Six bosons on Haldane's sphere at 2l = 10 with gate-screened repulsion

N = 6 bosons share the 11 orbitals of one Landau level on a sphere, a finite shell with l = 5. That is the value 2l = 2 N − 2 of Laughlin's ν = 1/2 state. With n_m the number of pairs of angular momentum 2l − m (m even), and Haldane's pseudopotentials V_m as coefficients,
H = 0.8689 n₀ + 0.2851 n₂ + 0.1993 n₄ + 0.1646 n₆ + 0.1483 n₈ + 0.1423 n₁₀.
These are the rounded values for 1/r − 1/√(r² + 100) (in units of e²/εℓ) in the n = 0 Landau level, with r the chord in magnetic lengths ℓ and radius √5. There is no neutralizing background. Bound the ground-state energy E.

Bounds are rounded outwards (lower ones down, upper ones up), and the certificate's constant down. Gaps come from the printed numbers.

The 6 numbers n_m ≥ 0 sum to 15. Spread evenly over the pair states they give 6.375, the mean energy of all 8,008 states. The occupations 10020002001 of the L_z orbitals give E ≤ 4.786. An unrestricted condensate (90 ms) gives E ≤ 5.389. The best vector in 338 occupation states (10 ms) gives E ≤ 3.421. Gaps to the best upper bound are given as shares of the 2.954 gained below that mean.

Minimizing ⟨H⟩ over mean n_m, under conditions that every state obeys, bounds E from below. The rank-k density multipole has the square G_k = 6 + 2 Σ R_k(m) n_m ≥ 0, where the 6j symbol in R_k(m) = 11(−1)^m{5 5 10−m; 5 5 k} makes it a polynomial in x = (10 − m)(11 − m)/60 − 1: R₁ = x, R₂ = (60 x² + x − 20)/39.
With G₁ alone, the minimum 3.246 has n₂ = 3 and n₄ = 12, where R₁ ≈ 0.200, −0.300 and G₁ = 0. Dually, with rounded multipliers, every V_m ≥ 0.2507 + 0.1716 R₁, and Σ R_k n_m ≥ −3, so E ≥ 15·0.2507 − 3·0.1716 ≥ 3.245.
With G₁ and G₂ alone, the minimum 3.389 has n₂ = 37/6, n₄ = 46/7 and n₁₀ = 95/42, where R₂ ≈ −0.446, −0.382, 1.000 and G₁ = G₂ = 0. Dually, again with rounded multipliers, every V_m ≥ 0.2712 + 0.1779 R₁ + 0.0488 R₂, so E ≥ 15·0.2712 − 3·0.2267 ≥ 3.387.
Each row gives the bound, and the multipole that its minimum violates most, both from unrounded n_m.
conditions | E ≥ | gap | worst multipole | time
G_k, k ≤ 1 | 3.246 | 5.9% | G₂ = −5.8 | <1 ms
G_k, k ≤ 2 | 3.389 | 1.1% | all ≥ 0 | <1 ms
Onsager's choice, subtracting the potential's own multipole expansion, gives 2.640 (gap 26%).

A rounded certificate for the full linear program subtracts
0.0889 G₁ + 0.0244 G₂
from H, leaving the constant −0.67980 and pair energies ≥ 0.27128. So E ≥ 15·0.27128 − 0.67980 ≥ 3.389. The best trial state's excess of 0.032 over that sits, by unrounded values, in G₂ (50%), n₆ (38%) and n₈ (11%), with the other 1% in smaller terms.

In all, 3.389 ≤ E ≤ 3.421.

The mean n_m at each optimum, and the structure factor from all the unrounded n_m (uncertified):
m | x | spread evenly | linear program | best trial
0 | 0.83 | 4.77 | 0 | 0.0005
2 | 0.20 | 3.86 | 6.17 | 7.21
4 | −0.30 | 2.95 | 6.57 | 3.29
6 | −0.67 | 2.05 | 0 | 2.70
8 | −0.90 | 1.14 | 0 | 1.48
10 | −1.00 | 0.23 | 2.26 | 0.32
G_k/6 for k = 1, …, 10, linear program: 0, 0, 0.38, 2.41, 0.29, 2.26, 1.39, 2.61, 0.54, 1.79.
Best trial: 0.00, 0.11, 0.54, 1.31, 1.80, 1.79, 1.57, 1.52, 1.52, 1.55.

Adding ⟨H⟩ ≤ 3.421 and extremizing each quantity proves that every ground state has ⟨n₀⟩ ≤ 0.08, 5.90 ≤ ⟨n₂⟩ ≤ 7.53, 1.45 ≤ ⟨G₅⟩ ≤ 14.55 and G₁ ≤ 0.353. As L(L + 1) = 30 G₁, its angular momentum is L ≤ 2, out of a possible 30.